Is there a complete gap above band 1 of a centred rectangular lattice with plane group cm?

An atom in the infinite continuum has H = −∇² + V with

V = 0.8 cos x sin y + 0.6 sin 2y.

The coordinates are the phases bᵢ·r of the conventional cell's reciprocal basis, so ∇² = ∂x² + 0.5∂y², with energies in units of ħ²b₁²/2m. Reciprocal vectors G = (h, j) have integer entries with h + j even, and |G|² = h² + 0.5j². Bound Δ = min E₂(k) − max E₁(k), over the whole Brillouin zone of the primitive cell.

Bounds are rounded outwards (lower ones down, upper ones up), and squared distances are rounded up. Percentages and bounds on Δ come from the printed numbers, unless marked “before rounding” or “by slope”.

Term by term V ≥ −(0.8×1 + 0.6×1) = −1.4, and subdividing the cell proves V ≥ v = −1.22. Treated as separate oscillators (uncertified), the wells give Δ ≈ 1.2.

well at (in units of π) | per primitive cell | V | curvatures κ | quanta √(2κ) | lowest level
(0, 1.69) | 1 | −1.22 | 0.663, 1.44 | 1.15, 1.70 | 0.21

Symmetry and time reversal leave 1/4 of the zone, a quadrilateral with corners Γ = (0, 0), (0, 1), (3/4, 0) and (1/4, 1), where |k|² ≤ 9/16. Plane waves up to a cutoff give upper bounds. On the rest H(k) ≥ d(G) = (|G| − |k|max)² − 1.22. If every d exceeds 1.3, subtracting Σ V|G⟩⟨G|V/(d − 1.3) over them (Schur) gives a lower matrix, whose levels below 1.3 are lower bounds at every k. Where a coarse search puts the edges, the two matrices give:

G² up to | waves | least d | E₁ at (3/4, 0) | E₂ at (1/2, 1/2)
4 | 9 | (√5.5 − 0.750)² − 1.22 ≈ 1.32 | [−5.327, 0.069] | [−4.396, 0.442]
9.5 | 23 | (√12 − 0.750)² − 1.22 ≈ 6.1 | [0.03902, 0.03931] | [0.42071, 0.42094]
22 | 51 | (√24 − 0.750)² − 1.22 ≈ 16.0 | [0.039156, 0.039157] | [0.420804, 0.420805]

With 51 waves, the symmetry points and corners show that Δ ≤ 0.421 − 0.039 = 0.382:

k | levels for V = 0 | E₁ | E₂
Γ | 0, 3/2 (×4) | [−0.195, −0.194] | [1.154, 1.155]
(1/2, 1/2) | 3/8 (×2) | [−0.013, −0.012] | [0.420, 0.421]
(0, 1) | 1/2 (×2) | [0.028, 0.029] | [0.617, 0.618]
(3/4, 0) | 9/16 (×3) | [0.039, 0.040] | [0.515, 0.516]

In between, use that H(k) − |k|² is affine in k. Cut the domain into six cells and freeze the lowest state of each centre. Its energy is at least E₁ and convex in k, so the corners prove E₁ ≤ 0.171, as the worst cell keeps the better bound that the same test gave on a larger cell, from which it was cut:

corners | top Ritz value there | bound kept from a larger cell
Γ, (0, 1), (1/8, 1/2) | −0.142, 0.182, −0.093 | 0.171 on Γ, (0, 1), (1/4, 1)
Γ, (3/8, 0), (1/2, 1/2) | −0.159, −0.082, 0.102 | –
Γ, (1/2, 1/2), (1/8, 1/2) | −0.157, 0.100, −0.088 | –
(1/8, 1/2), (0, 1), (1/4, 1) | −0.014, 0.071, 0.093 | –
(1/8, 1/2), (1/2, 1/2), (1/4, 1) | −0.038, 0.039, 0.124 | –
(3/8, 0), (3/4, 0), (1/2, 1/2) | −0.026, 0.130, 0.037 | –

For E₂, cut the domain afresh, and in each cell add to the lower matrix a large multiple of the projector on the centre's lowest state. That has rank one, so the least eigenvalue μ is still at most E₂. For any point c, μ − |k − c|² is concave in k, so its least value at the corners bounds the whole cell. With rounded entries this gives E₂ ≥ 0.338, as the worst cell keeps the better bound that the same test gave on a larger cell, from which it was cut:

corners | μ there | c | squared distance to c | least difference | bound kept from a larger cell
Γ, (0, 1), (1/4, 1) | 1.141, 0.536, 0.455 | (1/4, 1) | 0.563, 0.063, 0 | 0.455 | –
Γ, (3/8, 0), (1/4, 1/4) | 1.145, 0.592, 0.683 | (3/8, 0) | 0.141, 0, 0.047 | 0.592 | –
Γ, (1/2, 1/2), (1/8, 1/2) | 1.140, 0.316, 0.743 | (1/2, 1/2) | 0.375, 0, 0.141 | 0.316 | 0.338 on Γ, (1/2, 1/2), (1/4, 1)
(1/8, 1/2), (1/2, 1/2), (1/4, 1) | 0.694, 0.387, 0.485 | (0.44, 0.62) | 0.107, 0.011, 0.109 | 0.376 | –
(1/4, 1/4), (3/8, 0), (1/2, 1/2) | 0.676, 0.599, 0.354 | (1/2, 1/2) | 0.094, 0.141, 0 | 0.354 | –
(3/8, 0), (3/4, 0), (1/2, 1/2) | 0.554, 0.445, 0.404 | (0.6, 0.3) | 0.096, 0.068, 0.030 | 0.374 | –

Conversely, E₁ ≥ 0.0391561 at (1/4, 1) and E₂ ≤ 0.4208042 at (1/2, 1/2), so Δ ≤ 0.3816481. The slack is the distance to that, as a share of its size. Now bisect the worst cell repeatedly, each half keeping its parent's bound if that is better. Here the corner values and distances aren't rounded. For comparison, the last column uses only that √(E + 1.22) has slope at most 1 in k, with at least as many cells.

cells | max E₁ ≤ | min E₂ ≥ | Δ ≥ | slack | time | Δ ≥, by slope
2 + 2 | 0.257 | 0.204 | −0.053 | 114% | 11 ms | −1.715
6 + 6 | 0.171 | 0.338 | 0.167 | 56% | 47 ms | −0.877
24 + 24 | 0.063 | 0.412 | 0.349 | 8.6% | 0.2 s | −0.217
100 + 100 | 0.0391579 | 0.4208018 | 0.3816439 | 0.0011% | 1.0 s | 0.164

So 0.3816439 ≤ Δ ≤ 0.3816481, and the gap is complete. Before rounding, the cutoff's uncertainty in the two levels behind the upper bound makes up 5.5% of this interval. Discarding the cells whose bounds rule them out puts the maximum within 0.012 of (1/4, 1) and the minimum within 0.012 of (1/2, 1/2), up to symmetry, so the gap is indirect. The oscillator estimate is about 3.1 times the gap.

The same proof at other depths gives:

V scaled by | max E₁ | min E₂ | Δ
0.25 | [0.451, 0.452] | [0.412, 0.414] | [−0.040, −0.037]
0.5 | [0.326, 0.327] | [0.430, 0.432] | [0.103, 0.106]
0.75 | [0.188, 0.189] | [0.432, 0.433] | [0.243, 0.245]
1 | [0.0391561, 0.0391579] | [0.4208018, 0.4208042] | [0.3816439, 0.3816481]

The gap opens between 0.25 and 0.5 times this depth.